One electron on the bare nuclei of C₂H₃ClO₂ (SMILES COC(=O)Cl)

The 8 nuclei of C₂H₃ClO₂ are fixed by this idealized Z-matrix, in bohr and degrees:
C1
O2 C1 2.7
C3 O2 2.6 C1 114
O4 C3 2.3 O2 123 C1 0
Cl5 C3 3.3 O2 113 C1 180
H6 C1 2.05 O2 111 C3 60
H7 C1 2.05 O2 108 C3 180
H8 C1 2.05 O2 111 C3 −60
One nonrelativistic electron in ℝ³ has H = −½Δ − Σ Zᵢ/rᵢ in atomic units. We enclose the deepest levels of this ion, C₂H₃ClO₂⁴⁷⁺.

Bounds are rounded outwards (lower ones down, upper ones up). Percentages come from the printed numbers.

Near a nucleus Z, the other 7 attract by Φ + U₁ + U₂ + …, where the multipole Uₗ has the angular mean square (Mₗrˡ)²/(2l+1), so M₁ is the field. Its 1s level should be near e = −Z²/2 − Φ. Distances are shown rounded, but all sums use them unrounded.
Cl5: Φ = 6/7.43 + 8/4.94 + 6/3.3 + 8/4.97 + 2×1/8.08 + 1/8.80 ≈ 6.219, so e ≈ −150.719. The fields, 0.55 from C3, 0.33 from O2, 0.32 from O4, 0.11 from C1 and 3 more, combine to M₁ = 1.28; M₂ = 0.279 and M₃ = 0.066.

Cutting space into disjoint balls and their exterior, with Neumann conditions, lowers every level. For a nucleus alone in a ball of radius d, the slopes of hydrogen's regular s and p solutions at Zd give floors, in units of Z²: Cl (d = 0.9) has its first two levels above −0.501×289 and −0.126×289; O (d = 0.6) has no level under −0.509×64; C (d = 0.7) has no level under −0.522×36; H (d = 0.6) has no level under −2.557. In O2's ball the others attract by at most Σ Z/(distance − 0.6) ≈ 6/2.1 + 6/2 + 8/3.71 + 17/4.34 + 2×1/3.33 + 1/3.26, which rounds up to 12.9. The exterior's potential is harmonic, so it is lowest on some ball's surface. For each ball, here are that attraction, the floors under its first two levels, and the floor under the potential on its surface.
ball | others | first | second | surface
C1 | 12.3 | −31.1 | – | −20.9
O2 | 12.9 | −45.5 | – | −26.3
C3 | 18.0 | −36.8 | – | −26.6
O4 | 11.6 | −44.2 | – | −25.0
Cl5 | 7.8 | −152.6 | −44.3 | −26.7
H6 (the worst H) | 12.8 | −15.4 | – | −14.5
So at most one level lies under ρ = −45.5, set by O2's first level, and the ground energy is at least −152.6, against −1152 for the united atom. The balls tried give no ρ a full hartree above the 1s levels of C and O, so those aren't enclosed.

With that count, Temple's lower bound lies about σ²/(−45.5 − e) under the energy of a trial function with variance σ². A plain 1s has σ² ≈ M₁²/Z² + 9M₂²/2Z⁴ + 45M₃²/Z⁶. The factor 1 + Σ Uₗ(1/(lZ²) + r/((l+1)Z)), over l ≤ L, cancels those multipoles and gains about 9M₁²/4Z⁴ + 15M₂²/2Z⁶ + 525M₃²/8Z⁸.
Cl5: σ² ≈ 1.28²/289 + 0.279²/18560 + 0.066²/536390 ≈ 0.0057, and with every remainder bounded it is at most 0.0058, costing 0.0058/105 = 5.5×10⁻⁵. Polarizing gains 4.4×10⁻⁵ + 2.4×10⁻⁸ + 4.1×10⁻¹¹, and leaves σ² ≤ 4.6×10⁻⁶, 2.4×10⁻⁸, 1.5×10⁻⁸ for L = 1, 2, 3.

Temple's and Ritz's bounds take 0.1 s of interval arithmetic. The table has the level's enclosure without polarization, its widths before rounding as L grows, and the best enclosure.
level | near | L=0 | widths at L=1, 2, 3 | best | width/Φ
1 | Cl5 | [−150.718954, −150.718899] | 4×10⁻⁸, 2×10⁻¹⁰, 1×10⁻¹⁰ | [−150.718943477, −150.718943476] | 2×10⁻⁸%

To more digits Cl5's e is in [−150.7188991, −150.7188990], so level 1 lies between 4.43×10⁻⁵ and 4.45×10⁻⁵ below it. The balls' −152.6 was 1.2% too low.